Extinction rate of an epidemic with a latent stage

Each site of an infinite chain is empty (0) or holds a particle (exposed, E, or infectious, I). Strings of adjacent sites change as follows:
I → 0 at rate 1
E → I at rate 0.5
I0 → IE and 0I → EI at rate 0.75 each
E0 → 0E and 0E → E0 at rate 1 each
II → 00 at rate 0.5
Bound the gap α above the empty state: the supremum of the rates at which the mean particle number decays exponentially from every finite start.

Bounds are rounded outwards (lower ones down, upper ones up). The percentage width comes from the printed bounds.

Let [w] count the occurrences of a pattern w, with * for any site, and let a prime denote the expected rate of change. Empty sites can be eliminated, as in [E0] = [E] − [EE] − [EI]. Then
[E]′ = −0.5[E] + 1.5[I] − 0.75[EI] − 0.75[IE] − 1.5[II]
[I]′ = 0.5[E] − [I] − [II]
[EE]′ = −3[EE] + 2[E*E] + 0.75[E*I] + 0.25[EEI] − 2[EIE] − 0.75[EII] + 0.75[I*E] + 0.25[IEE] − 0.75[IIE]
[EI]′ = 0.75[I] + 0.5[EE] − 3.25[EI] − 0.75[II] + [E*I] − 1.5[EII] + 0.75[I*I] + 0.25[IEI] − 0.75[III]
[IE]′ = 0.75[I] + 0.5[EE] − 3.25[IE] − 0.75[II] + [I*E] + 0.75[I*I] + 0.25[IEI] − 1.5[IIE] − 0.75[III]
[II]′ = 0.5[EI] + 0.5[IE] − 2.5[II] − [III]

Lower bounds. These equations need not close. It is enough to find a combination F, at least a multiple of the particle number, with F′ ≤ −γF in every finite configuration; then α ≥ γ.
- F = 23[E] + 30[I] has F′ = 3.5[E] + 4.5[I] − 17.25[EI] − 17.25[IE] − 64.5[II]. On the configurations E, I, EE, EI, IE, II, −F′/F is −0.15, −0.15, −0.15, 0.17, 0.17, 0.93. In general −F′ + 0.16F = 0.18[E] + 0.3[I] + 17.25[EI] + 17.25[IE] + 64.5[II] ≥ 0, which does not show decay.
- F = 99[E] + 100[I] − 10[EE] − 31[EI] − 31[IE] − 57[II] = 89[E] + 43[I] + 10[0E] + 36[0I] + 5[EI] + 21[I0] has F′ = 0.5[E] + 2[I] − [EE] − 2[EI] − 2[IE] − 59.5[II] − 20[E*E] − 38.5[E*I] − 2.5[EEI] + 20[EIE] + 54[EII] − 38.5[I*E] − 46.5[I*I] − 2.5[IEE] − 15.5[IEI] + 54[IIE] + 103.5[III]. On the configurations E, I, EE, EI, IE, II, −F′/F is −0.01, −0.02, 0, −0.003, −0.003, 0.39. In general −F′ + 0.02F = 3.76[EE] + 2.86[EI] + 2.86[IE] + 1.36[II] + 1.48[0E0] + 41.5[0II] + 20[E0E] + 38.5[E0I] + 18.52[EEE] + 39.52[EEI] + 26[EII] + 38.5[I0E] + 46.5[I0I] + 39.52[IEE] + 60.52[IEI] + 15.5[II0] ≥ 0, which does not show decay.

Upper bounds. Ending the process once its particles span more than 2 sites only speeds the decay. The shapes E, I, EE, EI, IE, II then have the generator G = [[−0.5,0.5,0,0,0,0], [0,−2.5,0,0.75,0.75,0], [0,0,−3,0.5,0.5,0], [1,0,0,−3.25,0,0.5], [1,0,0,0,−3.25,0.5], [0,2,0,0,0,−4]]. The vector f = (78, 20, 11, 29, 29, 11) has −Gf = (29, 6.5, 4, 10.75, 10.75, 4) ≤ 0.372f, so α ≤ 0.372. Widths 1, 2, 3, 5, 7 with f optimized give 0.500, 0.370, 0.303, 0.223, 0.172 (the last in 2 s).

An F with F′ ≥ −γF likewise gives α ≤ γ. Linear programs over the patterns up to each length, verified in integers, give:
length | α ≥ | α ≤ | seconds
1 | fails (≈ −0.15) | 2.00 | 0.2
2 | fails (≈ −0.0070) | 0.375 | 0.2
3 | 0.0334 | 0.247 | 0.2
4 | 0.0500 | 0.183 | 0.7
5 | 0.0588 | 0.148 | 7

So 0.0588 ≤ α ≤ 0.148, a width of 60% of the upper bound. Of the lengths tried, 3 is the first to prove exponential extinction.